Cutting the dication of 1,6-diphenylhexatriene into fragments: lower bounds in the Hubbard model

The neutral parent is C₁₈H₁₆, with the SMILES C(=CC=Cc1ccccc1)C=Cc1ccccc1. Its 18 carbons, numbered in that order, have one π orbital each, and the 19 bonds are 1–2–…–10, 11–12–…–18, 1–11, 5–10 and 13–18. The Hamiltonian is H = −t Σ hᵢⱼ + U Σ nᵢ↑nᵢ↓, where hᵢⱼ = Σσ (c†ᵢσ cⱼσ + h.c.) hops along a bond. Here t = 1 and U = 8, so energies are in units of t.

We bound E₀, the lowest energy of this finite lattice model with 16 π electrons, using interacting pieces of at most six atoms.

Bounds are rounded outwards (lower ones down, upper ones up). Gaps and percentages come from the printed numbers.

From above, the best determinant found, which breaks spin symmetry with |n↑ − n↓| up to 0.94, gives −6.678 and a matrix-product state of bond dimension 200 gives E₀ ≤ −9.460, with a hopping energy of −14.1. For a lower bound, put xᵢ = nᵢ − 1 and qᵢ = xᵢ²/2. Since Σxᵢ = −2, the on-site terms equal 8Σqᵢ − 8, and any multiple μ(Σxᵢ + 2) can be subtracted. If H is cut into pieces, E₀ is at least the sum of their lowest eigenvalues, each taken over all electron numbers N and spins S (Anderson's bound).

Start with the stars (an atom and its neighbours). Each term is shared equally among those of the 18 pieces that contain it. Here μ = −2.4, which leaves a constant of −3.2. Like pieces share a row.

piece | how many | N, S | energy ≥
−0.5(h₁₂ + h₂₃) + (8/3)(q₁ + q₂ + q₃) + 0.8(x₁ + x₂ + x₃) | 10 | 3, 1/2 | −0.499
−0.5(h₃₄ + h₄₅) + (8/3)(q₃ + q₄) + 2q₅ + 0.8(x₃ + x₄) + 0.6x₅ | 6 | 3, 1/2 | −0.530
−0.5(h₄₅ + h₅₆ + h₅,₁₀) + (8/3)(q₄ + q₆ + q₁₀) + 2q₅ + 0.8(x₄ + x₆ + x₁₀) + 0.6x₅ | 2 | 4, 1 | −0.727

So E₀ ≥ −3.2 − 10×0.499 − 6×0.530 − 2×0.727 = −12.824. The pieces' ground states disagree: ⟨h₄₅⟩ is 0.83 in {4, 5, 6, 10} but 1.03 in {3, 4, 5} (the symmetry-averaged trial state has 0.84), and ⟨q₅⟩ is 0.051 in {3, 4, 5} but 0.103 in {4, 5, 6, 10} (the trial state has 0.128). Moving a little of a term to the piece where it contributes the higher energy raises the sum.

The next table tunes the shares, then adds a free-electron piece that spans the whole graph (its minimum is −Σ|one-electron levels|), and then lets overlapping pieces trade terms Sᵢ·Sⱼ, xᵢxⱼ and longer hops that cancel in the sum. Each entry has its own tuned μ. A linking piece is a bond that those rings miss, with its neighbours if that makes at most six.

pieces | how many | atoms in each | equal | tuned | free piece | trades | gap/hopping energy | seconds
bonds | 19 | 2 | −17.18 | −17.12 | −16.48 | −16.48 | 50% | 1.0
stars | 18 | 3–4 | −12.43 | −11.54 | −11.54 | −11.54 | 15% | 2.8
connected triples | 22 | 3 | −12.88 | −12.31 | −12.31 | −12.30 | 20% | 2.0
hexagons with linking pieces | 9 | 4–6 | −11.06 | −10.18 | −10.18 | −10.13 | 4.8% | 7.4
connected sets of four | 27 | 4 | −12.33 | −10.97 | −10.97 | −10.93 | 10% | 5.0
bonds with all their neighbours | 19 | 4–5 | −11.97 | −10.82 | −10.82 | −10.73 | 9.0% | 4.8

For the hexagons with linking pieces, the three steps remove 55%, 0% and 3% of the equal shares' gap.

Here is a whole certificate on the hexagons with linking pieces, with the shares from the column “tuned” rounded. Here μ = −2.62, which leaves a constant of −2.76. Copies are images under the symmetries of H. A piece's slack is its mean in the symmetry-averaged trial state less its bound.

piece | copies | N, S | energy ≥ | slack
−0.08(h₁₂ + h₃₄) − 0.14h₂₃ + 0.34q₁ + 0.91q₂ + 0.89q₃ + 0.32q₄ + 0.12x₁ + 0.29(x₂ + x₃) + 0.11x₄ | 2 | 4, 0 | −0.126 | 0.025
−0.84h₁₂ − 0.49(h₁,₁₁ + h₂₃) + 5.33(q₁ + q₂) + 1.94(q₃ + q₁₁) + 1.72(x₁ + x₂) + 0.69(x₃ + x₁₁) | 1 | 3, 1/2 | −0.777 | 0.138
−0.37h₁,₁₁ − 0.64h₁₁,₁₂ − 0.39h₁₂,₁₃ + 1.42q₁ + 4.09q₁₁ + 4.13q₁₂ + 1.25q₁₃ + 0.49x₁ + 1.29x₁₁ + 1.34x₁₂ + 0.46x₁₃ | 2 | 3, 1/2 | −0.613 | 0.105
−0.28h₃₄ − 0.61h₄₅ − 0.27(h₅₆ + h₅,₁₀) + 1.08q₃ + 3.55q₄ + 3.34q₅ + 0.85(q₆ + q₁₀) + 0.35x₃ + 1.17x₄ + 1.1x₅ + 0.23(x₆ + x₁₀) | 2 | 4, 0 | −0.602 | 0.108
−0.73(h₅₆ + h₅,₁₀) − (h₆₇ + h₇₈ + h₈₉ + h₉,₁₀) + 3.41q₅ + 7.15(q₆ + q₁₀) + 8(q₇ + q₈ + q₉) + 1.06x₅ + 2.39(x₆ + x₁₀) + 2.62(x₇ + x₈ + x₉) | 2 | 6, 0 | −1.986 | 0.059

So E₀ ≥ −2.76 − 2×0.126 − 0.777 − 2×0.613 − 2×0.602 − 2×1.986 = −10.191. The slacks of all copies add up to 0.732, which is this certificate's gap up to rounding, and 30% of that lies in the piece on {3, 4, 5, 6, 10} and its image. The best entry in the table of all the cuts gives −10.13 ≤ E₀ ≤ −9.460.